Delsarte–Yudin and Cohn–Woo three-point bounds for 88 particles on the sphere S¹³ with the Riesz repulsion 1/r⁴

N = 88 classical particles lie on the unit sphere in ℝ¹⁴, and r is the chord between two. The energy E sums 1/r⁴ over all 3828 pairs, and E₀ is its minimum.

Bounds are rounded outwards (lower ones down, upper ones up). The percentages that pairs and triples leave or close come from the printed bounds.

With t = x·y = 1 − r²/2, a pair has f(t) = 1/(2 − 2t)². The zonal polynomials of S¹³ are P₁ = t, P₂ = (14t² − 1)/13, P₃ = (16t³ − 3t)/13, P₄ = (96t⁴ − 32t² + 1)/65, … By the addition theorem, each structure factor S_k = 1 + (1/44) Σ_pairs P_k(t) is a sum of squares. For h = Σ c_k P_k,
E = 3872 c₀ − 44 h(1) + Σ_pairs (f − h) + 44 Σ_(k≥1) c_k S_k,
so E₀ ≥ 3872 c₀ − 44 h(1) if h ≤ f and c₁, c₂, … ≥ 0.

Where should h touch f? The uniform moments are ⟨t^j⟩ = 0, 1/14, 0, 3/224, … If S₁ to S_m vanished, a particle's 87 partners would have Σ t^j = 88⟨t^j⟩ − 1 = −1, 37/7, −1, 5/28, … up to j = m. Rule m, the Gauss or Radau quadrature for these sums, puts w partners at each root t of a polynomial. As f's derivatives are nonnegative, its Hermite interpolant there is an h ≤ f. Each has c_k ≥ 0, and proves E₀ ≥ 44 Σ w f. The last column is the rule's own 1 + Σ w P_(m+1)(t), which no real configuration can make negative. All entries are calculated from the unrounded t and w.
m | polynomial | t (w) | f(t) | lower bound | S_(m+1)
1 | 87t + 1 | −0.011 (87) | 0.2444 | 935 | −5.7
2 | (t + 1)(301t − 15) | −1 (5.08), 0.050 (81.92) | 0.06250, 0.2769 | 1012.0 | −5.0
3 | 511t² + 91t − 30 | −0.347 (30.43), 0.169 (56.57) | 0.1377, 0.3621 | 1085.73 | 0.46
At m = 4 the rule needs w = −0.59 at t = −1. Rule 3 has S₅ = 1.6, S₆ = 1.2, S₇ = 0.75, S₈ = 0.93, S₉ = 1.1, and nothing negative up to k = 16, so by duality those degrees add nothing.

For an explicit h of degree 3, round the nodes to −0.35, −0.35, 0.15, 0.15 (doubled where h is tangent). Calculated unrounded and shown to 5 decimals, f's divided differences are
order 0: 0.13717, 0.13717, 0.34602, 0.34602
order 1: 0.20322, 0.41769, 0.81417
order 2: 0.42894, 0.79295
order 3: 0.72801
h = 0.13717 + 0.20322(t + 0.35) + 0.42894(t + 0.35)² + 0.72801(t + 0.35)²(t − 0.15)
= 0.24747 + 0.51622t + 0.82935t² + 0.72801t³
= 0.30671 + 0.65272 P₁ + 0.77011 P₂ + 0.5915 P₃.
Here f − h = (t + 0.35)²(t − 0.15)² f⁽⁴⁾(ξ)/24 ≥ 0, h(1) = 2.32104 and E₀ ≥ 1085.4.

Could real particles follow rule 3? Call its shells A, B. The polynomials ℓ_a = Σ ℓ_ak P_k that are 1 on shell a and 0 on the others are 0.3275 − 1.9369 P₁, 0.6725 + 1.9369 P₁. Sums of their products would be uniform averages, so a pair in shell c, at t, would carry 88 Σ ℓ_ak ℓ_bk P_k(t)/n_k − ℓ_a(1)δ_bc − ℓ_b(1)δ_ac triangles with the other sides a and b, where n_k = 1, 14 counts harmonics. The table uses the unrounded t and ℓ.
ab on c | Gram determinant | count
AA on A | 0.555 | 4.472
AB on A | 0.771 | 24.96
BB on A | 0.802 | 31.607
AA on B | 0.771 | 13.428
AB on B | 0.802 | 17.004
BB on B | 0.924 | 38.563
The counts aren't all integers. About one particle, each of its B partners would see others at azimuthal cosines −0.387 (×17.004), 0.145 (×38.563), so (from the unrounded values) their structure factors on S¹² would start 0, 0, 0.17, 0.8, 1.51, 1.07.

For three distinct particles x, y, z let u = x·y, v = x·z, p = y·z − uv and q = (1 − u²)(1 − v²). The zonal polynomials of the azimuths about x become Q₀ = 1, Q₁ = p, Q₂ = (13p² − q)/12, Q₃ = (5p³ − pq)/4, Q₄ = (85p⁴ − 30p²q + q²)/56, Q₅ = (323p⁵ − 170p³q + 15pq²)/168, … Averaged over triples, M_k[i, j] = 86⟨u^i v^j Q_k⟩ + ⟨u^(i+j) (1 − u²)^k⟩ is positive semidefinite, by the same addition theorem, and the Gram determinant requires q ≥ p². A semidefinite program adds this up to total degree D, and interval arithmetic verifies its bound.
D | moments | nearest shells t (w) with w > 0.06, uncertified | lower bound | seconds
6 | 22 | −0.35 (30.4), 0.17 (56.6) | no gain | 0.3
8 | 40 | −0.35 (30.4), 0.17 (56.6) | no gain | 0.5
10 | 66 | −0.35 (30.4), 0.17 (56.6) | no gain | 0.8
12 | 101 | −0.35 (30.4), 0.17 (56.6) | no gain | 2.2

The best of 649 numerical descents has, numerically, 88 inequivalent sites, with t from −0.559 to 0.298. Its verified energy gives 1085.73 ≤ E₀ ≤ 1091.32. Random positions average 1276.0, so the correlation energy (the amount that the upper bound saves) is 184.7. Pairs alone leave 3.0% of the correlation energy. Triples close 0% of that at D = 6, 0% at D = 8, 0% at D = 10 and 0% at D = 12, leaving 3.0%.